Ten quantum particles joined as a Möbius ladder with five rungs: bounds from springs

Ten distinguishable particles of mass 1, except that number 10 has mass 4, move in the three-dimensional continuum at zero total momentum. They are bonded along 1–2, 1–6, 1–10, 2–3, 2–7, 3–4, 3–8, 4–5, 4–9, 5–6, 5–10, 6–7, 7–8, 8–9, 9–10, and H = Σpᵢ²/2mᵢ + Σ_bonds v(r), with ħ = 1. Bound the ground-state energy E for v = √r and v = r.

Bounds are rounded outwards (lower ones down, upper ones up), and the constants in their formulas in the safe direction. Percentages come from the printed numbers.

If the kinetic energy is at least Σap², with each p conjugate to its bond, then E is at least the sum of the lowest levels e(a) of ap² + v. The naive split divides each particle's 1/2m equally among its bonds. Any springs kr²/2 on the bonds give a split that wastes nothing: if their ground state has ⟨r²⟩ = (3/2)D on a bond, then a = kD²/2 and p = Σₗ⟨rₗ·r⟩pₗ/⟨r²⟩ (optimized Hall–Post). In the tables D, a and e are rounded down in turn, and sums count each bond of a row. For k = 1 the normal modes' z = ω² solve (z² − 5z + 5)(z² − 7z + 11)(4z⁵ − 63z⁴ + 366z³ − 963z² + 1114z − 429) = 0, and are 0.749, 1.38, 1.89, 2.38, 3.09, 3.62, 4.25, 4.62, 5.78, so Σω = ΣD ≈ 15.23.
bonds | naive a | D | a
1–2, 8–9 | 1/6 + 1/6 = 1/3 | 1.06619 | 0.56838
1–6, 4–9 | 1/6 + 1/6 = 1/3 | 1.05086 | 0.55215
1–10, 9–10 | 1/6 + 1/24 = 5/24 | 0.82754 | 0.34241
2–3, 7–8 | 1/6 + 1/6 = 1/3 | 1.07191 | 0.57449
2–7, 3–8 | 1/6 + 1/6 = 1/3 | 1.05385 | 0.55529
3–4, 6–7 | 1/6 + 1/6 = 1/3 | 1.07105 | 0.57357
4–5, 5–6 | 1/6 + 1/6 = 1/3 | 1.06833 | 0.57066
5–10 | 1/6 + 1/24 = 5/24 | 0.81221 | 0.32984

For v = √r, scaling gives e(a) ≥ 1.83339 a^(1/5). The best springs obey k ∝ 1/D^(3/4), solved by iteration (0.1 s) and rounded.
bond | naive e | e at k = 1 | tuned k | D | a | e
1–2 (×2) | 1.471 | 1.63750 | 0.77 | 1.20014 | 0.55452 | 1.62943
1–6 (×2) | 1.471 | 1.62804 | 0.78 | 1.17487 | 0.53832 | 1.61980
1–10 (×2) | 1.339 | 1.47966 | 0.98 | 0.86810 | 0.36926 | 1.50217
2–3 (×2) | 1.471 | 1.64101 | 0.76 | 1.22428 | 0.56956 | 1.63818
2–7 (×2) | 1.471 | 1.62989 | 0.77 | 1.20204 | 0.55628 | 1.63047
3–4 (×2) | 1.471 | 1.64048 | 0.76 | 1.22334 | 0.56869 | 1.63768
4–5 (×2) | 1.471 | 1.63881 | 0.77 | 1.19606 | 0.55076 | 1.62722
5–10 | 1.339 | 1.46864 | 1 | 0.84879 | 0.36022 | 1.49474
Summing over bonds gives E ≥ 21.669 (naive), 24.05942 (k = 1) and 24.06464 (tuned k). Parabolas α + 0.248 kr²/2 that touch v lie above it, so envelope theory gives Σα + (3/2)Σω ≤ 15.270 + 20.468 × √0.248, and E ≤ 25.463. A Gaussian with variances sD has ⟨H⟩ ≤ 5.1169/s + 19.065 s^(1/4), so E ≤ 24.173 at s = 1.06. Write it as exp(−ρ²/4s). Any function of this hyperradius ρ sees at most −0.75806∇² + 8.4223 √ρ in 27 dimensions, the operator that reproduces those terms, so E ≤ 24.157.
Thus 24.06464 ≤ E ≤ 24.157. Relative to the best upper bound, the three splits fall short by 10%, 0.40% and 0.38%, and the envelope misses by 5.4%. Tuning the springs closes 5% of the gap left at k = 1.

For v = r, scaling gives e(a) ≥ 2.3381 a^(1/3). The best springs obey k ∝ 1/√D, solved by iteration (0.1 s) and rounded.
bond | naive e | e at k = 1 | tuned k | D | a | e
1–2 (×2) | 1.621 | 1.93676 | 0.85 | 1.14621 | 0.55836 | 1.92531
1–6 (×2) | 1.621 | 1.91814 | 0.86 | 1.12461 | 0.54384 | 1.90847
1–10 (×2) | 1.386 | 1.63573 | 0.99 | 0.85178 | 0.35913 | 1.66193
2–3 (×2) | 1.621 | 1.94367 | 0.85 | 1.15973 | 0.57161 | 1.94042
2–7 (×2) | 1.621 | 1.92177 | 0.86 | 1.13841 | 0.55727 | 1.92405
3–4 (×2) | 1.621 | 1.94263 | 0.85 | 1.15936 | 0.57124 | 1.94000
4–5 (×2) | 1.621 | 1.93934 | 0.85 | 1.14558 | 0.55775 | 1.92461
5–10 | 1.386 | 1.61546 | 1 | 0.83487 | 0.34850 | 1.64537
Summing over bonds gives E ≥ 23.610 (naive), 28.09154 (k = 1) and 28.09495 (tuned k). Parabolas α + 0.861 kr²/2 that touch v lie above it, so envelope theory gives Σα + (3/2)Σω ≤ 9.921 + 21.379 × √0.861, and E ≤ 29.759. A Gaussian with variances sD has ⟨H⟩ ≤ 5.3447/s + 24.900 √s, so E ≤ 28.176 at s = 0.569. Functions of its hyperradius see at most −0.79181∇² + 4.8366 ρ in 27 dimensions, so E ≤ 28.164.
Thus 28.09495 ≤ E ≤ 28.164. Relative to the best upper bound, the three splits fall short by 16%, 0.26% and 0.25%, and the envelope misses by 5.7%. Tuning the springs closes 5% of the gap left at k = 1.